The monomer–dimer gas on a three-dimensional net with coordination 3, 4 and 6

The infinite net has sites A to E in each cell (r₁,r₂,r₃). The bonds are A–C, A–C(0,0,−1), A–D, A–D(0,0,−1), A–E, A–E(0,0,−1), B–C, B–D, B–E(0,−1,0), C–D(−1,0,0) and their translates, where a bare letter means cell 0. Dimers cover bonds, no two sharing a site, with activity z = 1. Bound the pressure p = lim (ln Z)/N per site.

Bounds are rounded outwards (lower ones down, upper ones up). Gaps and percentages come from the printed numbers.

By Heilmann–Lieb the matching polynomial's roots are real, with squares x ≤ 4(6 − 1) = 20. So p is the mean of g(x) = ½ ln(1 + x), whose derivatives alternate in sign. By Godsil, ⟨xᵏ⟩ counts closed walks of length 2k on the tree of self-avoiding paths.

From A, the paths of 1, 2, … steps number 6, 16, 54, 144, 450, and the closed walks of 2, 4, … steps 6, 6² + 4×3 + 2×2 = 52, 6³ + 2×6×16 + 4×3² + 2×2² + 54 = 506, then 5230 and 56142.
From B, the paths of 1, 2, … steps number 3, 8, 36, 100, 312, and the closed walks of 2, 4, … steps 3, 3² + 2×3 + 2 = 17, 3³ + 2×3×8 + 2×3² + 2² + 36 = 133, then 1235 and 12551.
From C or D, the paths of 1, 2, … steps number 4, 15, 43, 134, 385, and the closed walks of 2, 4, … steps 4, 4² + 2×5 + 2 + 3 = 31, 4³ + 2×4×15 + 2×5² + 2² + 3² + 43 = 290, then 2957 and 31624.
From E, the paths of 1, 2, … steps number 3, 12, 34, 116, 320, and the closed walks of 2, 4, … steps 3, 3² + 2×5 + 2 = 21, 3³ + 2×3×12 + 2×5² + 2² + 34 = 187, then 1853 and 19439.
With five rings of 4 bonds per cell, the mean first departs from that on the tree of all non-reversing paths at k = 4: 14272/5 − 8×5/5 = 14232/5.

For k = 0, 1, …, the moments mₖ = ⟨xᵏ⟩ begin 1, 4, 152/5, 1406/5, 14232/5, 30276, 332194, 3723766. The means of (20 − x)xᵏ begin 16, 248/5, 1634/5, 13888/5, 26652, 273326.

A Gauss, Radau or Lobatto rule replaces the spectrum by a few weighted nodes with the same moments up to order K, fixing none, one or both ends of x's range as nodes. The others are the roots of a polynomial that is orthogonal under the weight which vanishes at those ends. The rule integrates a Hermite interpolant of g, whose remainder has one sign, so rules with a node at 0 give lower bounds and the others upper bounds.
K = 1: Lobatto gives (4/5) g(0) + (1/5) g(20), so p ≥ 0.304.
   Gauss gives g(4), so p ≤ 0.805.
K = 2: Radau gives (9/19) g(0) + (10/19) g(38/5), so p ≥ 0.566.
   Radau gives (160/169) g(31/10) + (9/169) g(20) ≈ 0.668 + 0.081, so p ≤ 0.749.
K = 3: Lobatto gives 0.4236 g(0) + 0.5613 g(817/124) + 0.01508 g(20) ≈ 0 + 0.5688 + 0.0230, so p ≥ 0.591.
   Gauss, from the roots of 60x² − 665x + 836, gives 0.6882 g(1.446) + 0.3118 g(9.638) ≈ 0.308 + 0.369, so p ≤ 0.677.
K = 4: Radau, from the roots of 114x² − 1612x + 4237, gives 0.2961 g(0) + 0.4883 g(3.490) + 0.215566 g(10.6508) ≈ 0 + 0.3667 + 0.2646, so p ≥ 0.631.
   Radau, from the roots of 17304x² − 176452x + 193567, gives 0.6483 g(1.250) + 0.3479 g(8.947) + 0.003848 g(20) ≈ 0.263 + 0.400 + 0.006, so p ≤ 0.669.
K = 5: Lobatto, from the roots of 17597x² − 235352x + 565234, gives 0.27608 g(0) + 0.48173 g(3.138) + 0.24125 g(10.24) + 0.00094083 g(20) ≈ 0 + 0.342 + 0.292 + 0.001, so p ≥ 0.635.
   Gauss, from the roots of 6273x³ − 108264x² + 449954x − 272558, gives 0.4974 g(0.7278) + 0.3392 g(5.329) + 0.1634 g(11.20) ≈ 0.1360 + 0.3129 + 0.2044, so p ≤ 0.654.

Gaps are relative to the last row's midpoint, p ≈ 0.646, and some odd K are skipped.
K | p ≥ | p ≤ | gap/p
6 | 0.6424 | 0.6515 | 1.4%
7 | 0.6433 | 0.6479 | 0.71%
8 | 0.6450 | 0.6474 | 0.37%
10 | 0.64571 | 0.64635 | 0.099%
12 | 0.64590 | 0.64609 | 0.029%
14 | 0.645960 | 0.646011 | 0.0079%
These rules and 14 exact moments took 2 s. The Mayer series begins 2 − 38/5 + 703/15 − 1779/5 ≈ −314.5, with growing terms. Over a range of z, K = 8 gives:
z | p ≥ | p ≤
1/4 | 0.293983 | 0.294007
1/2 | 0.44967 | 0.45000
1 | 0.6450 | 0.6474
2 | 0.8734 | 0.8833
4 | 1.125 | 1.154
10 | 1.480 | 1.553

The covered share of the sites is ρ = ⟨zx/(1 + zx)⟩. Its derivatives in x alternate too, and the rules without the top node are Padé approximants. These are the first few.
ρ ≤ 4z/(1 + 4z) = 0.8000
ρ ≥ 20z/(5 + 38z) ≥ 0.4651
ρ ≤ (240z + 836z²)/(60 + 665z + 836z²) ≤ 0.6894
ρ ≥ (2280z + 14912z²)/(570 + 8060z + 21185z²) ≥ 0.5766
ρ ≤ (125460z + 1211784z² + 1362790z³)/(31365 + 541320z + 2249770z² + 1362790z³) ≤ 0.6452
K = 14 gives 0.62004 ≤ ρ ≤ 0.62047. The Bethe approximation, which ignores rings, gives p ≈ 0.64538, and that lies 0.090% of p below the lower bound.